Raising a lower bound with T1 and T2 operators, a few at a time: 4 electrons in 4 orbitals of ortho-benzyne with its C5–H9 bond stretched to 1.60 Å

ortho-benzyne (C₆H₄, SMILES C1=CC#CC=C1, with its heavy atoms numbered from the left), with its C5–H9 bond stretched from 1.08 to 1.60 Å. Bond lengths in Å: C4–C5 1.36; C5–C6 1.41; C1–C6 1.39. We keep 4 electrons in 4 localized RHF/6-31G orbitals, and freeze the other 36. Filled in the mean field: 1 = σ(C5–H9), 2 = π(C1–C6–C5). Empty: 3 = π*(C4–C5–C6), 4 = σ*(C5–H9).

Let a_p and b_p remove an up and a down electron from orbital p, and E_pq = a_p†a_q + b_p†b_q. Then H = Σ h_pq E_pq + ½ Σ (pq|rs) (E_pq E_rs − δ_qr E_ps) is defined by these rounded integrals, with h_pq = h_qp and (pq|rs) = (qp|rs) = (rs|pq). Any others are set to zero. That can drop small repulsion integrals. With that and the rounding, this H is only a model of the active space. Energies are in millihartree.
h11 = −1582, h22 = −1310, h33 = −1041, h44 = −1169, h14 = −133, h23 = 83
(11|11) = 546, (11|22) = 258, (11|33) = 346, (11|44) = 539, (22|22) = 391, (22|33) = 348, (22|44) = 261, (33|33) = 432, (33|44) = 355, (44|44) = 570
(12|12) = 7, (13|13) = 21, (14|14) = 164, (23|23) = 70, (24|24) = 5, (34|34) = 18
(11|14) = 15, (11|23) = −65, (22|14) = 62, (22|23) = 36, (33|14) = 104, (33|23) = −38, (44|23) = −68
(12|13) = −11, (12|24) = 5, (12|34) = −10, (13|24) = −9, (13|34) = 18, (14|23) = −30, (24|34) = −9

E₀ is the lowest energy of this finite-basis H for N↑ = 2 up and N↓ = 2 down electrons. Write u_p = a_p†a_p and d_p = b_p†b_p for the occupations. ⟨H⟩ is linear in the moments, the expectation values of normal-ordered products, which make up the reduced density matrices (RDMs). As H is real, we can take the state to be real, so that a product and its adjoint have the same moment. We also average every state over exchanging up and down, so that ⟨d1⟩ = ⟨u1⟩ and so on. Minimizing ⟨H⟩ over all values of the moments that meet a chosen set of necessary conditions is a semidefinite program, and gives a lower bound (the variational 2-RDM method, or bootstrap).

The N-representability conditions that we impose are:
- Sum rules: ⟨(N↑ − 2)X⟩ = ⟨(N↓ − 2)X⟩ = 0, where X is 1, a_p†a_q or b_p†b_q.
- The square O†O has ⟨O†O⟩ ≥ 0 for every real combination O of the operators in a chosen basis, so that their moment matrix ⟨A†B⟩ is positive semidefinite. It has a block for each way of changing N↑ and N↓, up to exchanging them: a†a (with b†b and 1), a†b, aa, ba, a†a†, a†b†, a and a†. Complete blocks give the P (pair), Q (hole pair) and G (particle–hole) conditions.

For a cubic operator O, the three-body terms cancel in the anticommutator {O†, O} = O†O + OO†, which we take as its square. So ⟨{O†, O}⟩ ≥ 0 is one more condition on the same moments (Erdahl). Cubic operators in the basis get blocks of their own, with entries ⟨{A†, B}⟩. The blocks are a†aa (with b†ba) and b†aa, which if complete give the T2 condition, and aaa and baa, which give T1.

This H is small enough to diagonalize, so we do that first. To make a trial state, we take the main kets of the exact lowest state, and optimize and round their amplitudes. This trial state, which we don't normalize, gives an upper bound. In its kets, pq creates the singlet pair a_p†b_q† + a_q†b_p†, and pp creates a_p†b_p†.
ψ = 1000|11 22⟩ − 181|22 44⟩ − 79|11 33⟩ − 18|12 34⟩ − 15|11 23⟩ + 15|33 44⟩ − 14|22 33⟩ + 10|14 23⟩ − 7|14 22⟩ + 5|14 33⟩
Its energy is U ≈ −3866.920, and its correlation energy, counted from its first ket, is 38. The orbitals hold 1.93, 1.98, 0.02 and 0.07 electrons. By the gap we mean U minus the lower bound, and by a gain or loss a rise or fall of the lower bound. We also use E₀ to judge our progress and decide when to stop.

We start with every linear and quadratic operator in the basis. The bound is then −3868.142.

At each step we look for single operators or small groups that would rule out the current minimizer, and shortlist them, mainly by cheap estimates that use ψ. We try each candidate by solving again, and keep the one that raises the bound most per operator. Those that we show or work through are picked afterwards: the winner, and a sample that favours large gains and violations. Choices are made before rounding, and ties or very near ties are broken arbitrarily. Gains, losses and computed bounds follow from the rounded gaps, so a very small gain or loss shows as zero. Moments, matrix entries, weights and other diagnostics are each rounded from unrounded values, so they can disagree in the last digits, or show as zero when small. Numbers are computed in floating point unless they are called proved. Proved bounds are rounded outwards, and the windows between them come from the printed numbers, as do percentages. By the minimizer we mean the optimal moments, taken near their analytic centre if they aren't unique.

The dual solution is a certificate: it writes ⟨H⟩ as the bound plus nonnegative terms, such as weighted squares. A term's slack is its value in ψ, so the slacks add up to the gap and show where the bound, or ψ, falls short. In a tight certificate, an operator's square can therefore have a large weight only if the operator nearly annihilates ψ. A certificate's split into squares isn't unique, so squares that we quote in different places can come from different splits. If a square averages to −v at the minimizer, forcing it up to zero should raise the bound by about kv²/2, where k is its stiffness. A new operator often gains more than that, since it allows other squares too. One extra solve gives the stiffness of every square: 1/k = gᵀ(∇²Φ)⁻¹g, where g is the gradient of that average with respect to the independent moments, and Φ = −μ Σ log det is the interior-point solver's barrier, summed over the blocks and scalar inequalities, at the central path's point with μ = gap/200.

Step 1. The gap is 1.222. We try 22 candidates, and show 12.
Terms with most slack, taking at most one from each block: the square of a4†a3 + b4†b3 + 0.74 a2†a1 + 0.74 b2†b1 + … with weight 27 has 0.35; the square of a1†b1† + 0.45 a1†b4† + 0.45 a4†b1† − 0.44 a2†b3† + … with weight 72 has 0.09.
(a) The minimizer has ⟨u3d3⟩ = 0.0079 (0.0064 in ψ) and ⟨a1†b3†b4a2⟩ = 0.0060 (0.0045 in ψ; coefficient −40 in ⟨H⟩, counting every term with this moment). For A = b3†a3a2 and B = b4†a3a1,
⟨{A†, A}⟩ = ⟨u3⟩ + ⟨u2u3⟩ − ⟨u2d3⟩ − ⟨u3d3⟩ = 0.0000
⟨{A†, B}⟩ = −⟨a1†b3†b4a2⟩ = −0.0060, ⟨{B†, B}⟩ = ⟨u4⟩ + ⟨u1u3⟩ − ⟨u1d4⟩ − ⟨u3d4⟩ = 0.037
So O = A + 0.2B has ⟨{O†, O}⟩ = −0.00092, against 0.00033 in ψ.
Adding b3†a3a2 and b4†a3a1 would give the enlarged matrix the lowest eigenvalue −0.0010, whose eigenvector's square has stiffness 730000, which suggests a gain of 0.37. They gain 0.310, and separately they gain 0.003 and 0.000.
(b) The minimizer has ⟨u3d3⟩ = 0.0079 (0.0064 in ψ) and ⟨a1†b3†b4a2⟩ = 0.0060 (0.0045 in ψ; coefficient −40 in ⟨H⟩). For A = b3†a3a2, B = b3†a4a1 and C = b4†a3a1,
⟨{A†, A}⟩ = ⟨u3⟩ + ⟨u2u3⟩ − ⟨u2d3⟩ − ⟨u3d3⟩ = 0.0000
⟨{A†, B}⟩ = ⟨a1†a4†a3a2⟩ = 0.0000, ⟨{B†, B}⟩ = ⟨u3⟩ + ⟨u1u4⟩ − ⟨u1d3⟩ − ⟨u3d4⟩ = 0.000
⟨{A†, C}⟩ = −⟨a1†b3†b4a2⟩ = −0.0060, ⟨{B†, C}⟩ = −⟨a3†b3†b4a4⟩ = −0.003, ⟨{C†, C}⟩ = ⟨u4⟩ + ⟨u1u3⟩ − ⟨u1d4⟩ − ⟨u3d4⟩ = 0.037
So O = A + 0.4B + 0.2C has ⟨{O†, O}⟩ = −0.0014, against 0.00017 in ψ.
Adding b3†a4a1, b3†a3a2 and b4†a3a1 would give eigenvalue −0.0012 and stiffness 790000, so we expect 0.57. They gain 0.459, and separately they gain 0.000, 0.003 and 0.000.
(c) The minimizer has ⟨u3⟩ = 0.0088 (0.0078 in ψ) and ⟨u1d3⟩ = 0.0060 (0.0066 in ψ). For A = b3a4a1,
⟨{A†, A}⟩ = 1 − ⟨u1⟩ − ⟨u3⟩ − ⟨u4⟩ + ⟨u1u4⟩ + ⟨u1d3⟩ + ⟨u3d4⟩ = −0.000045
So O = A has ⟨{O†, O}⟩ = −0.000045, against 0.00062 in ψ.
Adding b3a4a1 would give eigenvalue −0.000045 and stiffness 980000, so we expect 0.001. It gains 0.003.
Gains from other candidates: b1†a4a1, b2†a3a1 and b3†a2a1 → 0.297; b1†a4a3 and b3†a3a2 → 0.191; b3†a3a2, b4†a3a1 and b4†a4a2 → 0.410; b4†a3a2 → 0.033; b1a2a1 and b3a4a1 → 0.191; b4a3a1, b3a4a1 and b4a4a2 → 0.410; b3a4a1, b3a3a2 and b4a4a2 → 0.459; b3a4a1 and b4a4a2 → 0.310; b1a3a2 and b2a4a2 → 0.270.
We keep b3†a3a2 and b4†a3a1.

Step 2. The gap is 0.912. We try 22 candidates, and show 8.
(a) The minimizer has ⟨u3⟩ = 0.0088 (0.0078 in ψ) and ⟨a1†b1†b3a3⟩ = −0.031 (−0.013 in ψ; coefficient 42 in ⟨H⟩). For A = b3a3a2 and B = b1a2a1,
⟨{A†, A}⟩ = 1 − ⟨u2⟩ − 2⟨u3⟩ + ⟨u2u3⟩ + ⟨u2d3⟩ + ⟨u3d3⟩ = 0.0002
⟨{A†, B}⟩ = −⟨a1†b1†b3a3⟩ = 0.031, ⟨{B†, B}⟩ = 1 − 2⟨u1⟩ − ⟨u2⟩ + ⟨u1u2⟩ + ⟨u1d1⟩ + ⟨u1d2⟩ = 0.96
So O = A − 0.03B has ⟨{O†, O}⟩ = −0.00080, against 0.00025 in ψ.
Adding b1a2a1 and b3a3a2 would give eigenvalue −0.00083 and stiffness 790000, so we expect 0.27. They gain 0.275, though neither helps alone.
(b) The minimizer has ⟨a3†b3†b4a4⟩ = 0.0050 (0.0024 in ψ; coefficient 36 in ⟨H⟩) and ⟨a1†a3†a4a2⟩ = 0.0089 (0.0069 in ψ; coefficient 80 in ⟨H⟩). For A = b4†a4a2, B = b3†a4a1 and C = b4†a3a1,
⟨{A†, A}⟩ = ⟨u4⟩ + ⟨u2u4⟩ − ⟨u2d4⟩ − ⟨u4d4⟩ = 0.0014
⟨{A†, B}⟩ = −⟨a1†b4†b3a2⟩ = −0.0005, ⟨{B†, B}⟩ = ⟨u3⟩ + ⟨u1u4⟩ − ⟨u1d3⟩ − ⟨u3d4⟩ = 0.0002
⟨{A†, C}⟩ = ⟨a1†a3†a4a2⟩ = 0.0089, ⟨{B†, C}⟩ = −⟨a3†b3†b4a4⟩ = −0.0050, ⟨{C†, C}⟩ = ⟨u4⟩ + ⟨u1u3⟩ − ⟨u1d4⟩ − ⟨u3d4⟩ = 0.037
So O = A − 0.8B − 0.3C has ⟨{O†, O}⟩ = −0.0021, against 0.00039 in ψ.
Adding b3†a4a1 and b4†a4a2 would give eigenvalue −0.0014 and stiffness 290000, so we expect 0.28. They gain 0.309, and separately they gain 0.149 and 0.100.
(c) The minimizer has ⟨a1†a3†a4a2⟩ = 0.0089 (0.0069 in ψ; coefficient 80 in ⟨H⟩) and ⟨u2u4⟩ = 0.0317 (0.0322 in ψ). For A = b4†a4a2 and B = b4†a3a1,
⟨{A†, A}⟩ = ⟨u4⟩ + ⟨u2u4⟩ − ⟨u2d4⟩ − ⟨u4d4⟩ = 0.0014
⟨{A†, B}⟩ = ⟨a1†a3†a4a2⟩ = 0.0089, ⟨{B†, B}⟩ = ⟨u4⟩ + ⟨u1u3⟩ − ⟨u1d4⟩ − ⟨u3d4⟩ = 0.037
So O = A − 0.2B has ⟨{O†, O}⟩ = −0.00068, against 0.00033 in ψ.
Adding b4†a4a2 would give eigenvalue −0.00089 and stiffness 200000, so we expect 0.079. It gains 0.100.
Gains from other candidates: b1†a4a2, b3†a4a1 and b4†a4a2 → 0.365; b1†a4a3 → 0.016; b3†a4a1 → 0.149; b4†a4a3 → 0.001; b3a3a2 and b4a4a2 → 0.149.
We keep b3†a4a1 and b4†a4a2. The new certificate has b4†a4a2 in the square of b4†a4a2 − 0.25 b4†a3a1 − 0.19 b3†a3a2 − 0.17 b3†a4a1, with weight 187.

Step 3. The gap is 0.603. We try 23 candidates, and show 9.
(a) The minimizer has ⟨a1†b4†b2a3⟩ = 0.0007 (0.0001 in ψ; coefficient −36 in ⟨H⟩) and ⟨u3d4⟩ = 0.0024 (0.0013 in ψ). For A = b1†a2a1 and B = b3†a4a1,
⟨{A†, A}⟩ = ⟨u1⟩ + ⟨u1u2⟩ − ⟨u1d1⟩ − ⟨u1d2⟩ = −0.0001
⟨{A†, B}⟩ = −⟨a1†b4†b2a3⟩ = −0.00072, ⟨{B†, B}⟩ = ⟨u3⟩ + ⟨u1u4⟩ − ⟨u1d3⟩ − ⟨u3d4⟩ = 0.0003
So O = A + 0.8B has ⟨{O†, O}⟩ = −0.0011, against 0.00017 in ψ.
Adding b1†a2a1 would give eigenvalue −0.00082 and stiffness 490000, so we expect 0.16. It gains 0.141.
(b) The minimizer has ⟨a1†b4†b2a3⟩ = 0.0007 (0.0001 in ψ; coefficient −36 in ⟨H⟩) and ⟨u3⟩ = 0.0082 (0.0078 in ψ). For A = b2a3a2 and B = b4a2a1,
⟨{A†, A}⟩ = 1 − 2⟨u2⟩ − ⟨u3⟩ + ⟨u2u3⟩ + ⟨u2d2⟩ + ⟨u2d3⟩ = −0.0003
⟨{A†, B}⟩ = −⟨a1†b4†b2a3⟩ = −0.0007, ⟨{B†, B}⟩ = 1 − ⟨u1⟩ − ⟨u2⟩ − ⟨u4⟩ + ⟨u1u2⟩ + ⟨u1d4⟩ + ⟨u2d4⟩ = 0.0004
So O = A + 0.6B has ⟨{O†, O}⟩ = −0.0010, against 0.00012 in ψ.
Adding b4a2a1 and b2a3a2 would give eigenvalue −0.00072 and stiffness 550000, so we expect 0.14. They gain 0.100, and separately they gain 0.000 and 0.026.
(c) The minimizer has ⟨a1†b1†b3a3⟩ = −0.022 (−0.013 in ψ; coefficient 42 in ⟨H⟩) and ⟨u3d4⟩ = 0.0024 (0.0013 in ψ). For A = b3†a4a1, B = b4†a4a2, C = b4†a3a1 and D = b1†a4a3,
⟨{A†, A}⟩ = ⟨u3⟩ + ⟨u1u4⟩ − ⟨u1d3⟩ − ⟨u3d4⟩ = 0.00034
⟨{A†, B}⟩ = −⟨a1†b4†b3a2⟩ = −0.00075, ⟨{B†, B}⟩ = ⟨u4⟩ + ⟨u2u4⟩ − ⟨u2d4⟩ − ⟨u4d4⟩ = 0.00164
⟨{A†, C}⟩ = −⟨a3†b3†b4a4⟩ = −0.00354, ⟨{B†, C}⟩ = ⟨a1†a3†a4a2⟩ = 0.00777, ⟨{C†, C}⟩ = ⟨u4⟩ + ⟨u1u3⟩ − ⟨u1d4⟩ − ⟨u3d4⟩ = 0.0368
⟨{A†, D}⟩ = −⟨a1†b1†b3a3⟩ = 0.0223, ⟨{B†, D}⟩ = −⟨a1†b2†b3a4⟩ = −0.0307, ⟨{C†, D}⟩ = ⟨a1†b1†b4a4⟩ = −0.1754, ⟨{D†, D}⟩ = ⟨u1⟩ − ⟨u1d3⟩ − ⟨u1d4⟩ + ⟨u3u4⟩ = 0.96
So O = A + B − 0.5C − 0.09D has ⟨{O†, O}⟩ = −0.0010, against 0.00049 in ψ.
Adding b1†a4a3 would give eigenvalue −0.00056 and stiffness 760000, so we expect 0.12. It gains 0.136.
Gains from other candidates: b1†a4a2 → 0.056; b3a2a1 and b2a3a1 → 0.081; b4a3a1 and b1a4a3 → 0.069; b2a4a1, b3a4a1 and b1a4a3 → 0.067; b2a3a2 → 0.026; b1a4a3 → 0.008.
We keep b1†a2a1, which takes two electrons from σ(C5–H9) and π(C1–C6–C5) and puts one into σ(C5–H9). The new certificate has b1†a2a1 in the square of b3†a4a1 + 0.75 b1†a2a1 − 0.44 b4†a4a2 + 0.18 b4†a3a1 + …, with weight 177, and its cross terms with b1†a2a1 supply −49 of the coefficient −120 of ⟨a1†b3†b2a4⟩ in ⟨H⟩.

Step 4. The gap is 0.462. We try 22 candidates, and show 9.
Slack in each block or other part of the certificate, leaving out any that rounds to zero: a†a 0.234, a†b 0.025, ba 0.028, a†b† 0.065, b†aa 0.110.
Terms with most slack: the square of a1†a4 + b1†b4 − 0.33 u4 + 0.63 + … with weight 262 has 0.15; the square of b3†a3a2 − 0.26 b4†a4a2 + 0.18 b4†a3a1 − 0.08 b3†a4a1 + … with weight 380 has 0.08; the square of a2†b3† − a3†b2† − 0.75 a1†b4† + 0.75 a4†b1† with weight 67 has 0.031.
(a) The minimizer has ⟨a1†a3†a4a2⟩ = 0.0085 (0.0069 in ψ; coefficient 80 in ⟨H⟩) and ⟨a1†b4†b3a2⟩ = 0.00068 (0.00038 in ψ; coefficient −40 in ⟨H⟩). For A = b2a3a2, B = b1a4a2 and C = b1a3a1,
⟨{A†, A}⟩ = 1 − 2⟨u2⟩ − ⟨u3⟩ + ⟨u2u3⟩ + ⟨u2d2⟩ + ⟨u2d3⟩ = −0.0002
⟨{A†, B}⟩ = ⟨a1†b4†b3a2⟩ = 0.00068, ⟨{B†, B}⟩ = 1 − ⟨u1⟩ − ⟨u2⟩ − ⟨u4⟩ + ⟨u1d2⟩ + ⟨u1d4⟩ + ⟨u2u4⟩ = 0.0020
⟨{A†, C}⟩ = ⟨a1†b1†b2a2⟩ = 0.0005, ⟨{B†, C}⟩ = ⟨a1†a3†a4a2⟩ = 0.0085, ⟨{C†, C}⟩ = 1 − 2⟨u1⟩ − ⟨u3⟩ + ⟨u1u3⟩ + ⟨u1d1⟩ + ⟨u1d3⟩ = 0.037
So O = A − 0.7B + 0.2C has ⟨{O†, O}⟩ = −0.00087, against 0.00044 in ψ.
Adding b1a3a1, b2a3a2 and b1a4a2 would give eigenvalue −0.00065 and stiffness 570000, so we expect 0.12. They gain 0.078, and separately they gain 0.000, 0.015 and 0.000.
(b) The minimizer has ⟨a1†a3†a4a2⟩ = 0.0085 (0.0069 in ψ; coefficient 80 in ⟨H⟩) and ⟨u3d4⟩ = 0.0021 (0.0013 in ψ). For A = b4†a4a2, B = b3†a4a1, C = b4†a3a1 and D = b1†a4a3,
⟨{A†, A}⟩ = ⟨u4⟩ + ⟨u2u4⟩ − ⟨u2d4⟩ − ⟨u4d4⟩ = 0.00192
⟨{A†, B}⟩ = −⟨a1†b4†b3a2⟩ = −0.00068, ⟨{B†, B}⟩ = ⟨u3⟩ + ⟨u1u4⟩ − ⟨u1d3⟩ − ⟨u3d4⟩ = 0.00024
⟨{A†, C}⟩ = ⟨a1†a3†a4a2⟩ = 0.00847, ⟨{B†, C}⟩ = −⟨a3†b3†b4a4⟩ = −0.00298, ⟨{C†, C}⟩ = ⟨u4⟩ + ⟨u1u3⟩ − ⟨u1d4⟩ − ⟨u3d4⟩ = 0.0374
⟨{A†, D}⟩ = −⟨a1†b2†b3a4⟩ = −0.0333, ⟨{B†, D}⟩ = −⟨a1†b1†b3a3⟩ = 0.0192, ⟨{C†, D}⟩ = ⟨a1†b1†b4a4⟩ = −0.1755, ⟨{D†, D}⟩ = ⟨u1⟩ − ⟨u1d3⟩ − ⟨u1d4⟩ + ⟨u3u4⟩ = 0.96
So O = A + 0.9B − 0.5C − 0.08D has ⟨{O†, O}⟩ = −0.00088, against 0.00034 in ψ.
Adding b1†a4a3 would give eigenvalue −0.00051 and stiffness 630000, so we expect 0.082. It gains 0.090.
Gains from other candidates: b1†a3a1 → 0.060; b1†a4a2 → 0.048; b4†a2a1 → 0.023; b4†a4a3 → 0.007; b4a4a1 and b4a3a2 → 0.027; b4a4a1 and b3a4a2 → 0.026; b2a3a2 → 0.015.
We keep b1†a4a3, which takes two electrons from π*(C4–C5–C6) and σ*(C5–H9) and puts one into σ(C5–H9). To see why b4†a3a1 and b1†a4a3 go together, note that (b4†a3a1)†|22 44⟩ = (b1†a4a3)†|11 22⟩. These kets have amplitudes −181 and 1000 in ψ, so they cancel in the adjoint of b4†a3a1 + 0.18 b1†a4a3. Its square averages to 0.0058 in ψ, against 0.038 for b4†a3a1 alone. The new certificate has b1†a4a3 in the square of b3†a3a2 − 0.97 b3†a4a1 − 0.42 b4†a4a2 + 0.36 b4†a3a1 + 0.05 b1†a4a3 + …, with weight 174, and its cross terms with b1†a4a3 supply 16 of the coefficient 42 of ⟨a1†b1†b3a3⟩ in ⟨H⟩.

Step 5. The gap is 0.372. We try 22 candidates, and show 8.
(a) The minimizer has ⟨u3⟩ = 0.00811 (0.00781 in ψ). For A = b2a3a2 and B = b1a4a2,
⟨{A†, A}⟩ = 1 − 2⟨u2⟩ − ⟨u3⟩ + ⟨u2u3⟩ + ⟨u2d2⟩ + ⟨u2d3⟩ = −0.00025
⟨{A†, B}⟩ = ⟨a1†b4†b3a2⟩ = 0.0006, ⟨{B†, B}⟩ = 1 − ⟨u1⟩ − ⟨u2⟩ − ⟨u4⟩ + ⟨u1d2⟩ + ⟨u1d4⟩ + ⟨u2u4⟩ = 0.002
So O = A − 0.2B has ⟨{O†, O}⟩ = −0.00041, against 0.00010 in ψ.
Adding b2a3a2 and b1a4a2 would give eigenvalue −0.00039 and stiffness 850000, so we expect 0.065. They gain 0.050, and separately they gain 0.021 and 0.000.
(b) The minimizer has ⟨a1†a3†a4a2⟩ = 0.0080 (0.0069 in ψ; coefficient 80 in ⟨H⟩) and ⟨d1a1†a4⟩ = −0.0094 (−0.0076 in ψ; coefficient 60 in ⟨H⟩). For A = b4†a4a2, B = b4†a3a1, C = b1†a3a1 and D = b1†a4a3,
⟨{A†, A}⟩ = ⟨u4⟩ + ⟨u2u4⟩ − ⟨u2d4⟩ − ⟨u4d4⟩ = 0.00191
⟨{A†, B}⟩ = ⟨a1†a3†a4a2⟩ = 0.00801, ⟨{B†, B}⟩ = ⟨u4⟩ + ⟨u1u3⟩ − ⟨u1d4⟩ − ⟨u3d4⟩ = 0.0378
⟨{A†, C}⟩ = 0, ⟨{B†, C}⟩ = ⟨a1†a4⟩ − ⟨d1a1†a4⟩ − ⟨d3a1†a4⟩ = 0.00309, ⟨{C†, C}⟩ = ⟨u1⟩ + ⟨u1u3⟩ − ⟨u1d1⟩ − ⟨u1d3⟩ = 0.0020
⟨{A†, D}⟩ = −⟨a1†b2†b3a4⟩ = −0.0316, ⟨{B†, D}⟩ = ⟨a1†b1†b4a4⟩ = −0.1753, ⟨{C†, D}⟩ = ⟨d1a1†a4⟩ − ⟨u3a1†a4⟩ = −0.0088, ⟨{D†, D}⟩ = ⟨u1⟩ − ⟨u1d3⟩ − ⟨u1d4⟩ + ⟨u3u4⟩ = 0.96
So O = A − 0.5B + 0.4C − 0.05D has ⟨{O†, O}⟩ = −0.00042, against 0.00022 in ψ.
Adding b1†a3a1 would give eigenvalue −0.00050 and stiffness 820000, so we expect 0.10. It gains 0.116.
Gains from other candidates: b1†a4a2 → 0.098; b2†a4a1 → 0.045; b2†a4a2, b3†a3a1 and b3†a4a3 → 0.056; b4†a3a2 → 0.007; b4†a4a3 → 0.023; b3a2a1 and b2a3a1 → 0.046.
We keep b1†a3a1, which takes two electrons from σ(C5–H9) and π*(C4–C5–C6) and puts one into σ(C5–H9).

Step 6. The gap is 0.256. We try 22 candidates, and show 9.
Slack by part: a†a 0.162, a†b 0.004, ba 0.026, a†b† 0.025, b†aa 0.039.
Terms with most slack: the square of a1†a4 + b1†b4 − 0.44 u4 + 0.87 + … with weight 124 has 0.08; the square of b3†a4a1 − 0.43 b4†a4a2 − 0.28 b1†a3a1 + 0.23 b4†a3a1 + … with weight 425 has 0.023.
(a) The minimizer has ⟨d4a2†a3⟩ = 0.00016 (−0.00014 in ψ; coefficient −272 in ⟨H⟩) and ⟨d4a1†a4⟩ = 0.0018 (0.0013 in ψ; coefficient 0 in ⟨H⟩). For A = b4†a4a2, B = b4†a4a3, C = b4†a3a1 and D = b1†a4a3,
⟨{A†, A}⟩ = ⟨u4⟩ + ⟨u2u4⟩ − ⟨u2d4⟩ − ⟨u4d4⟩ = 0.00169
⟨{A†, B}⟩ = ⟨u4a2†a3⟩ − ⟨d4a2†a3⟩ = 0.00003, ⟨{B†, B}⟩ = ⟨u4⟩ + ⟨u3u4⟩ − ⟨u3d4⟩ − ⟨u4d4⟩ = 0.00050
⟨{A†, C}⟩ = ⟨a1†a3†a4a2⟩ = 0.00713, ⟨{B†, C}⟩ = −⟨u3a1†a4⟩ + ⟨d4a1†a4⟩ = 0.00264, ⟨{C†, C}⟩ = ⟨u4⟩ + ⟨u1u3⟩ − ⟨u1d4⟩ − ⟨u3d4⟩ = 0.0379
⟨{A†, D}⟩ = −⟨a1†b2†b3a4⟩ = −0.0286, ⟨{B†, D}⟩ = ⟨a1†a4⟩ − ⟨d3a1†a4⟩ − ⟨d4a1†a4⟩ = −0.0086, ⟨{C†, D}⟩ = ⟨a1†b1†b4a4⟩ = −0.175, ⟨{D†, D}⟩ = ⟨u1⟩ − ⟨u1d3⟩ − ⟨u1d4⟩ + ⟨u3u4⟩ = 0.96
So O = A + B − 0.5C − 0.05D has ⟨{O†, O}⟩ = −0.00068, against 0.00011 in ψ.
Adding b4†a4a3 would give eigenvalue −0.00040 and stiffness 330000, so we expect 0.026. It gains 0.052.
(b) The minimizer has ⟨u3⟩ = 0.00805 (0.00781 in ψ). For A = b2a3a2 and B = b1a4a2,
⟨{A†, A}⟩ = 1 − 2⟨u2⟩ − ⟨u3⟩ + ⟨u2u3⟩ + ⟨u2d2⟩ + ⟨u2d3⟩ = 0.00002
⟨{A†, B}⟩ = ⟨a1†b4†b3a2⟩ = 0.00060, ⟨{B†, B}⟩ = 1 − ⟨u1⟩ − ⟨u2⟩ − ⟨u4⟩ + ⟨u1d2⟩ + ⟨u1d4⟩ + ⟨u2u4⟩ = 0.0017
So O = A − 0.3B has ⟨{O†, O}⟩ = −0.00019, against 0.00010 in ψ.
Adding b2a3a2 and b1a4a2 would give eigenvalue −0.00017 and stiffness 770000, so we expect 0.011. They gain 0.012, though neither helps alone.
Gains from other candidates: b1†a4a2 → 0.028; b2†a4a1 → 0.033; b4†a2a1 → 0.017; b3a2a1 and b2a3a1 → 0.005; b4a2a1, b4a3a1 and b4a4a2 → 0.007; b3a3a1 and b4a4a1 → 0.011; b1a4a1 and b4a4a1 → 0.003.
We keep b4†a4a3, which takes two electrons from π*(C4–C5–C6) and σ*(C5–H9) and puts one into σ*(C5–H9). The new certificate has b4†a4a3 in the square of b4†a4a2 − 0.52 b3†a4a1 − 0.46 b4†a3a1 + 0.33 b4†a4a3 + …, with weight 246, and its cross terms with b4†a4a3 supply 75 of the coefficient 344 of ⟨u3a1†a4⟩ in ⟨H⟩.

Step 7. The gap is 0.204. We try 22 candidates, and show 11.
(a) The minimizer has ⟨u2d4⟩ = 0.0324 (0.0319 in ψ). For A = b2†a4a1 and B = b1†a3a1,
⟨{A†, A}⟩ = ⟨u2⟩ + ⟨u1u4⟩ − ⟨u1d2⟩ − ⟨u2d4⟩ = 0.00003
⟨{A†, B}⟩ = −⟨a1†b4†b3a2⟩ = −0.00057, ⟨{B†, B}⟩ = ⟨u1⟩ + ⟨u1u3⟩ − ⟨u1d1⟩ − ⟨u1d3⟩ = 0.0017
So O = A + 0.3B has ⟨{O†, O}⟩ = −0.00016, against 0.00010 in ψ.
Adding b2†a4a1 would give eigenvalue −0.00023 and stiffness 400000, so we expect 0.011. It gains 0.018.
(b) For A = b2a3a2 and B = b2a4a1,
⟨{A†, A}⟩ = 1 − 2⟨u2⟩ − ⟨u3⟩ + ⟨u2u3⟩ + ⟨u2d2⟩ + ⟨u2d3⟩ = 0.00003
⟨{A†, B}⟩ = ⟨a1†a4†a3a2⟩ = 0.00036, ⟨{B†, B}⟩ = 1 − ⟨u1⟩ − ⟨u2⟩ − ⟨u4⟩ + ⟨u1u4⟩ + ⟨u1d2⟩ + ⟨u2d4⟩ = 0.0009
So O = A − 0.4B has ⟨{O†, O}⟩ = −0.00011, against 0.000094 in ψ.
Adding b2a4a1 and b2a3a2 would give eigenvalue −0.00010 and stiffness 920000, so we expect 0.005. They gain 0.004, though neither helps alone.
Gains from other candidates: b1†a4a2 → 0.017; b2†a2a1, b3†a4a3 and b4†a4a1 → 0.003; b2†a3a2 → 0.013; b4†a2a1 → 0.016; b1a3a1, b2a3a2 and b4a4a3 → 0.008; b3a3a1 and b4a4a1 → 0.011; b1a4a1 and b4a4a1 → 0.008; b2a3a2 and b1a4a2 → 0.005; b2a3a2, b4a4a2 and b1a4a3 → 0.003.
We keep b2†a4a1, which takes two electrons from σ(C5–H9) and σ*(C5–H9) and puts one into π(C1–C6–C5). Since b2†a4a1 puts an electron into the nearly full π(C1–C6–C5), and its adjoint puts an electron into the nearly full σ(C5–H9), both nearly annihilate ψ, and its square averages to only 0.0002 there. The new certificate has b2†a4a1 in the square of b3†a4a1 − 0.5 b1†a2a1 + 0.43 b4†a4a2 + 0.38 b2†a4a1 + …, with weight 303, and its cross terms with b2†a4a1 supply −230 of the coefficient −260 of ⟨d1a2†a3⟩ in ⟨H⟩.

Step 8. The gap is 0.186. We try 16 candidates, and show 7.
Slack by part: a†a 0.083, a†b 0.007, ba 0.038, a†b† 0.020, b†aa 0.038.
Terms with most slack: the square of a2†a3 + b2†b3 − 0.54 a1†a4 − 0.54 b1†b4 + … with weight 164 has 0.065; the square of b1†a2a1 − 0.8 b3†a4a1 + 0.75 b4†a4a2 − 0.55 b4†a3a1 + … with weight 180 has 0.027.
(a) The minimizer has ⟨u2d4⟩ = 0.03219 (0.03188 in ψ). For A = b1†a3a1, B = b2†a4a1, C = b3†a3a2 and D = b1†a4a2,
⟨{A†, A}⟩ = ⟨u1⟩ + ⟨u1u3⟩ − ⟨u1d1⟩ − ⟨u1d3⟩ = 0.00165
⟨{A†, B}⟩ = −⟨a1†b4†b3a2⟩ = −0.000528, ⟨{B†, B}⟩ = ⟨u2⟩ + ⟨u1u4⟩ − ⟨u1d2⟩ − ⟨u2d4⟩ = 0.00020
⟨{A†, C}⟩ = −⟨a1†b2†b1a3⟩ = −0.00029, ⟨{B†, C}⟩ = 0, ⟨{C†, C}⟩ = ⟨u3⟩ + ⟨u2u3⟩ − ⟨u2d3⟩ − ⟨u3d3⟩ = 0.00064
⟨{A†, D}⟩ = ⟨a1†a3†a4a2⟩ = 0.00710, ⟨{B†, D}⟩ = −⟨a1†b1†b2a2⟩ = −0.00167, ⟨{C†, D}⟩ = −⟨a1†b3†b4a3⟩ = 0.00043, ⟨{D†, D}⟩ = ⟨u1⟩ − ⟨u1d2⟩ − ⟨u1d4⟩ + ⟨u2u4⟩ = 0.0380
So O = A + B + 0.5C − 0.15D has ⟨{O†, O}⟩ = −0.00017, against 0.000021 in ψ.
Adding b1†a4a2 would give eigenvalue −0.00015 and stiffness 1700000, so we expect 0.019. It gains 0.030.
(b) The minimizer has ⟨u4⟩ = 0.03315 (0.03287 in ψ) and ⟨a2†b4†b2a4⟩ = −0.00058 (−0.00035 in ψ; coefficient 10 in ⟨H⟩). For A = b4a2a1, B = b2a4a1 and C = b4a4a2,
⟨{A†, A}⟩ = 1 − ⟨u1⟩ − ⟨u2⟩ − ⟨u4⟩ + ⟨u1u2⟩ + ⟨u1d4⟩ + ⟨u2d4⟩ = 0.00039
⟨{A†, B}⟩ = ⟨a2†b4†b2a4⟩ = −0.00058, ⟨{B†, B}⟩ = 1 − ⟨u1⟩ − ⟨u2⟩ − ⟨u4⟩ + ⟨u1u4⟩ + ⟨u1d2⟩ + ⟨u2d4⟩ = 0.00069
⟨{A†, C}⟩ = ⟨a1†a4⟩ − ⟨u2a1†a4⟩ − ⟨d4a1†a4⟩ = −0.0023, ⟨{B†, C}⟩ = ⟨a1†b2†b4a2⟩ = 0.0001, ⟨{C†, C}⟩ = 1 − ⟨u2⟩ − 2⟨u4⟩ + ⟨u2u4⟩ + ⟨u2d4⟩ + ⟨u4d4⟩ = 0.038
So O = A + 0.7B + 0.06C has ⟨{O†, O}⟩ = −0.00021, against 0.000033 in ψ.
Adding b4a2a1, b2a4a1 and b4a4a2 would give eigenvalue −0.00014 and stiffness 350000, so we expect 0.003. They gain 0.003, though none of them helps alone.
Gains from other candidates: b2†a2a1, b3†a2a1 and b4†a4a1 → 0.003; b2†a3a2 → 0.005; b4†a2a1 → 0.028; b4a2a1, b4a3a1 and b2a4a1 → 0.003; b4a3a2, b2a4a3 and b3a4a3 → 0.003.
We keep b1†a4a2, which takes two electrons from π(C1–C6–C5) and σ*(C5–H9) and puts one into σ(C5–H9).

Step 9. The gap is 0.156. We try 13 candidates, and show 5.
add | lowest eigenvector of the enlarged matrix | eigenvalue −v | eigenvector's square in ψ | k | kv²/2 | gain
b1†a4a1, b2†a3a1, b3†a2a1 | b1†a4a1 + 0.1 b2†a3a1 + 0.011 b3†a2a1 | −0.000025 | 0.0000013 | 4500000 | 0.001 | 0.002
b2†a3a2 | 0.7 b2†a3a2 + 0.6 b4†a4a3 + 0.3 b4†a4a2 − 0.2 b3†a3a2 + … | −0.00016 | 0.000007 | 730000 | 0.009 | 0.018
b4†a2a1 | 0.5 b1†a2a1 + 0.5 b1†a3a1 − 0.4 b3†a4a1 − 0.04 b4†a2a1 + … | −0.000095 | 0.000012 | 5200000 | 0.023 | 0.025
b1a4a1, b4a4a1 | 0.7 b4a4a1 − 0.7 b1a4a1 | −0.000021 | 0.00019 | 1500000 | <0.001 | 0.000
b4a3a2, b2a4a3, b3a4a3 | 0.9 b2a4a3 − 0.5 b4a3a2 − 0.014 b3a4a3 | −0.00011 | 0.000003 | 470000 | 0.003 | 0.001
We keep b4†a2a1, which takes two electrons from σ(C5–H9) and π(C1–C6–C5) and puts one into σ*(C5–H9). Note that b1†a4a2|22 44⟩ = b4†a2a1|11 22⟩. These kets have amplitudes −181 and 1000 in ψ, so they cancel in b1†a4a2 + 0.18 b4†a2a1. Its square averages to 0.0058 in ψ, against 0.038 for b1†a4a2 alone.

Step 10. The gap is 0.131. We try 14 candidates, and show 6.
Slack by part: a†a 0.060, a†b 0.005, ba 0.042, a†b† 0.011, b†aa 0.013.
Terms with most slack: the square of a2†a3 + b2†b3 − 0.39 a1†a4 − 0.39 b1†b4 + … with weight 198 has 0.055; the square of b4a3 + b3a4 + 0.1 b3a1 + 0.1 b1a3 + … with weight 86 has 0.031.
add | eigenvector | −v | in ψ | k | kv²/2 | gain
b1†a4a1, b2†a3a1, b3†a2a1 | b1†a4a1 + 0.1 b2†a3a1 + 0.01 b3†a2a1 | −0.0000069 | 0.0000009 | 6900000 | <0.001 | 0.001
b2†a2a1, b3†a2a1, b4†a4a1 | 0.8 b2†a2a1 − 0.5 b4†a4a1 − 0.014 b3†a2a1 | −0.00010 | 0.000003 | 680000 | 0.003 | 0.002
b2†a3a2 | 0.7 b2†a3a2 + 0.6 b4†a4a3 + 0.2 b4†a4a2 − 0.2 b4†a3a1 + … | −0.00013 | 0.000005 | 780000 | 0.007 | 0.009
b4a2a1, b4a3a1, b2a4a1 | 0.8 b4a2a1 + 0.6 b2a4a1 + 0.2 b4a3a1 | −0.000078 | 0.0000059 | 720000 | 0.002 | 0.002
b4a2a1, b2a4a1, b4a4a2 | 0.8 b4a2a1 + 0.5 b2a4a1 + 0.04 b4a4a2 | −0.000072 | 0.0000085 | 720000 | 0.002 | 0.002
b4a3a2, b2a4a3, b3a4a3 | 0.8 b2a4a3 − 0.5 b4a3a2 − 0.014 b3a4a3 | −0.00010 | 0.000003 | 680000 | 0.003 | 0.002
We keep b2†a3a2, which takes two electrons from π(C1–C6–C5) and π*(C4–C5–C6) and puts one into π(C1–C6–C5). The new certificate has b2†a3a2 in the square of b2†a4a1 − 0.95 b2†a3a2 − 0.7 b4†a4a2 + 0.68 b3†a3a2 + …, with weight 120.

Step 11. The gap is 0.122. We try 8 candidates, and show 5.
Gains from some candidates: b1†a4a1, b3†a4a2, b3†a4a3 and b4†a4a1 → 0.007; b3†a4a2, b4†a4a1 and b4†a3a2 → 0.001; b3a2a1, b3a3a1, b1a3a2 and b4a3a2 → 0.007; b3a2a1, b1a3a2 and b4a3a2 → 0.000; b3a3a1, b4a4a1 and b4a3a2 → 0.001.
A larger group can help where its members can't. So when progress is slow, we may also add many of a block's operators at once, and repeatedly drop those that the certificate needs least. Of the groups along the way that are small enough for one step (never over 14) and keep over 15% of the gain that the pruning starts with, we take the one that gains most per operator. Blocks that are hardly violated or lack fewer than four operators are left out. A dash means that the operators added gain too little to be worth pruning, or that pruning left no such group. In block a†aa the pruning starts from only 64 of the missing operators.
block | lowest eigenvalue if complete | missing operators | gain from all | group left by pruning | its gain | per operator
a†aa | −0.00021 | 88 | 0.103 | – | – | –
b†aa | −0.00020 | 12 | 0.044 | b1†a4a1, b2†a3a1, b2†a4a3, b3†a2a1, b3†a3a1, b3†a4a2, b4†a4a1 | 0.034 | 0.0049
baa | −0.00020 | 24 | 0.044 | b2a2a1, b3a3a1, b1a3a2, b4a3a2, b2a4a2, b3a4a2, b3a4a3 | 0.034 | 0.0049
We keep b1†a4a1, b2†a3a1, b2†a4a3, b3†a2a1, b3†a3a1, b3†a4a2 and b4†a4a1.

Step 12. The gap is 0.088. We try 7 candidates, and show 4.
Terms with most slack: the square of a2†a3 + b2†b3 − 0.57 a1†a4 − 0.57 b1†b4 + … with weight 121 has 0.040; the square of b4a3 + b3a4 + 0.09 b3a1 + 0.09 b1a3 + … with weight 59 has 0.020.
add | eigenvector | −v | in ψ | k | kv²/2 | gain
b1†a3a2 | 0.7 b3†a3a1 + 0.7 b1†a3a2 − 0.1 b3†a4a2 + … | −0.000047 | 0.0000046 | 1700000 | 0.002 | 0.002
b2†a2a1 | 0.9 b2†a2a1 − 0.4 b1†a4a1 + 0.2 b3†a3a1 + 0.09 b4†a4a1 + … | −0.000018 | 0.0000007 | 1800000 | <0.001 | 0.001
b3†a4a3 | 0.7 b3†a4a3 + 0.7 b3†a3a1 + 0.1 b1†a4a1 − 0.1 b3†a4a2 + … | −0.000066 | 0.0000011 | 490000 | 0.001 | 0.003
b4†a3a2 | 0.7 b3†a3a1 − 0.5 b4†a3a2 + 0.4 b4†a4a1 + 0.3 b1†a4a1 + … | −0.0000031 | 0.0000032 | 45000000 | <0.001 | 0.001
We keep b3†a4a3, which takes two electrons from π*(C4–C5–C6) and σ*(C5–H9) and puts one into π*(C4–C5–C6). The new certificate has b3†a4a3 in the square of b4†a4a1 + 0.99 b1†a4a1 + 0.82 b3†a4a3 + 0.23 b3†a3a1 + …, with weight 81.

With 20 operators added, the bound is −3867.005 and the gap is 0.085. We stop here, because little is left to gain in this way.

To judge what completing one block would gain, we can add up kv²/2 over the negative eigenvectors that it would have at the last minimizer:
block | lowest eigenvalue | Σ kv²/2 | gain
a†aa | −0.00021 | 0.042 | 0.066
b†aa | −0.000065 | 0.004 | 0.007
aaa | 0 | 0 | 0.000
baa | −0.000065 | 0.004 | 0.007
Completing every cubic block would leave a gap of 0.019.

The sum-of-squares certificate for the conditions that we chose, rounded to rational numbers and verified in exact arithmetic, proves E₀ ≥ −3867.006. These are some of its main squares:
weight | operator | slack
582 | b4a4 + 0.18 b1a1 + 0.1 b3a3 + 0.05 b4a1 + … | 0.007
171 | a1†b1† + 0.18 a4†b4† + 0.11 a2†b2† − 0.03 a1†b4† + … | 0.006
419 | b3†a3a1 − 0.43 b4†a4a1 − 0.29 b1†a4a1 − 0.19 b3†a4a2 + … | 0.0004
347 | b4†a4a3 + 0.61 b2†a4a1 + 0.51 b1†a2a1 − 0.16 b4†a3a1 + … | 0.004
311 | b3†a4a1 − 0.65 b1†a2a1 + 0.65 b2†a4a1 + 0.13 b4†a3a1 + … | 0.004
238 | b3†a3a2 + 0.82 b4†a4a2 + 0.29 b1†a2a1 + 0.18 b2†a3a2 + … | 0.001
Since b3†a4a1 takes an electron from the nearly empty σ*(C5–H9), and its adjoint takes an electron from the nearly empty π*(C4–C5–C6), both nearly annihilate ψ, and its square averages to only 0.0002 there.

With the trial state, we have proved −3867.006 ≤ E₀ ≤ −3866.920, a window of 0.086, or 0.23% of ψ's correlation energy. Our earlier diagonalization gave E₀ ≈ −3866.935, so the lower bound is off by 0.071 and the upper by 0.015.